Density-matrix conditions for an open chain of 8 sites in the attractive Hubbard model

The eight sites have one orbital each, and the seven bonds are 1–2–…–8. The Hamiltonian is H = −t Σ hᵢⱼ + U Σ nᵢ↑nᵢ↓, where hᵢⱼ = Σσ (c†ᵢσ cⱼσ + h.c.) hops along a bond. Here t = 1 and U = −2, so energies are in units of t.

We bound E₀, the lowest energy of this finite lattice model with seven electrons and any spin, by minimizing ⟨H⟩ under conditions that every two-electron density matrix obeys. The dual solutions are verified in interval arithmetic.

Bounds are rounded outwards (lower ones down, upper ones up, after a tiny safety margin that can shift even round values). Gaps, gains and their percentages come from the printed numbers.

The one-electron levels are ±1.879, ±1.532, ±1 and ±0.347, so seven free electrons leave an open shell, with one in the orbital at −0.347. The best determinant found gives E₀ ≤ −12.239 and a Lanczos vector of spin 1/2 over 3920 determinants gives E₀ ≤ −12.730, a correlation energy of 0.491.

Averaged over spin rotations and the symmetry (1↔8, 2↔7, 3↔6, 4↔5), the one- and two-electron density matrices have 580 distinct entries, which fix ⟨H⟩ and are tied by ⟨Σnᵢ⟩ = 7 and ⟨c†c(Σnᵢ − 7)⟩ = 0. Condition D asks for ⟨A†A⟩ ≥ 0 for every combination A of products cc, which gives blocks of 36 singlet and 28 triplet pairs. Alone, it lets all 21 electron pairs take the ground state of two electrons with the one-body terms divided by 6. That energy is at least −2.1042 for a singlet and −0.5686 for a triplet, so E₀ ≥ 21×(−2.1042) = −44.1882. This puts 2.51 electrons in one orbital.

Q does the same for c†c†, and G for c†c less a constant, with 64 charge and 64 spin operators. T1 and T2 ask for ⟨A†A + AA†⟩ ≥ 0 with A made of ccc or of c†cc, in which three-electron terms cancel; T2 has 512 spin-½ and 224 spin-3/2 operators. Symmetry splits the blocks further.

conditions | largest block | seconds | E₀ ≥ | gap/correlation energy
DQ | 20 | 0.3 | −43.147 | 6195%
DG | 32 | 0.4 | −13.119 | 79%
DQG | 32 | 0.4 | −13.068 | 69%
DQG + T1 | 84 | 1.2 | −12.932 | 41%
DQG + T2 terms within a bond | 32 | 0.5 | −13.068 | 69%
DQG + T2 terms on any two sites | 88 | 1.1 | −13.014 | 58%
DQG + T1 + T2 | 256 | 22 | −12.839 | 22%
DQG at Sᶻ = ½, without the spin average | 64 | 6.2 | −12.810 | 16%

The optima found violate the missing conditions by these lowest eigenvalues, for A with a unit vector of coefficients over distinct products of spin orbitals.

optimum | Q (singlet, triplet) | G (charge, spin) | T1 (spin ½, 3/2) | T2 (spin ½, 3/2)
D | −1.1, −1.0 | −4.9, −6.3 | −1.6, −1.6 | −6.3, −6.3
DQ | imposed | −2.5, −2.5 | −0.50, −0.50 | −2.5, −2.5
DG | −0.14, −0.033 | imposed | −0.14, −0.063 | −0.16, −0.099
DQG | imposed | imposed | −0.040, −0.049 | −0.041, −0.041
DQG + T1 | imposed | imposed | imposed | −0.023, −0.030

A most violated T2 operator at the DQG optimum has 0%, 20% and 80% of its weight on one, two and three sites. Of the 0.229 that T1 and T2 gain together, T1 alone brings 59% and T2 within bonds 0%. Taking one block out of DQG lowers its unrounded bound by 29.856 for G's spin block, 0.044 for G's charge block, 0.031 for Q's singlets, 0.027 for D's singlets, 0.023 for D's triplets and 0.007 for Q's triplets. Some of the uncertified optimal moments compare with the symmetry-averaged trial state's as follows.

moment | DQ | DQG | all five | trial state
⟨n₁⟩ | 0.935 | 0.748 | 0.723 | 0.702
⟨n₂⟩ | 0.839 | 1.003 | 1.011 | 1.056
⟨n₃⟩ | 0.868 | 0.829 | 0.836 | 0.797
⟨n₄⟩ | 0.859 | 0.920 | 0.931 | 0.944
⟨n₁↑n₁↓⟩ | 2.791 | 0.265 | 0.236 | 0.196
⟨n₂↑n₂↓⟩ | 2.491 | 0.348 | 0.339 | 0.344
⟨n₃↑n₃↓⟩ | 2.574 | 0.275 | 0.258 | 0.206
⟨n₄↑n₄↓⟩ | 2.549 | 0.311 | 0.300 | 0.277
⟨h₁₂⟩ | 0.198 | 1.359 | 1.364 | 1.456
⟨h₂₃⟩ | 0.243 | 1.065 | 1.070 | 1.064
⟨h₃₄⟩ | 0.206 | 1.131 | 1.142 | 1.206
⟨h₄₅⟩ | 0.237 | 1.159 | 1.160 | 1.187
⟨S₁·S₂⟩ | −0.013 | −0.125 | −0.127 | −0.139
⟨S₂·S₃⟩ | −0.021 | −0.077 | −0.081 | −0.079
⟨S₃·S₄⟩ | −0.015 | −0.086 | −0.088 | −0.095
⟨S₄·S₅⟩ | −0.020 | −0.088 | −0.091 | −0.094
natural occupation 3 | 1.000 | 1.810 | 1.806 | 1.913
natural occupation 4 | 1.000 | 0.957 | 0.957 | 0.983
natural occupation 5 | 0.983 | 0.194 | 0.195 | 0.076

As the electron number N varies, the first three rungs give these lower bounds.

N | best determinant | trial spin | E₀ ≤ | DQ | DG | DQG | last gap/correlation energy
3 | −5.878 | 1/2 | −6.099 | −8.287 | −6.359 | −6.351 | 114%
4 | −7.998 | 0 | −8.407 | −14.106 | −8.428 | −8.428 | 5.1%
5 | −9.435 | 1/2 | −9.810 | −21.918 | −10.131 | −10.096 | 76%
6 | −11.272 | 0 | −11.768 | −31.660 | −11.835 | −11.826 | 12%
7 | −12.239 | 1/2 | −12.730 | −43.147 | −13.119 | −13.068 | 69%
8 | −13.607 | 0 | −14.225 | −56.001 | −14.343 | −14.320 | 15%
9 | −14.239 | 1/2 | −14.730 | −45.147 | −15.184 | −15.068 | 69%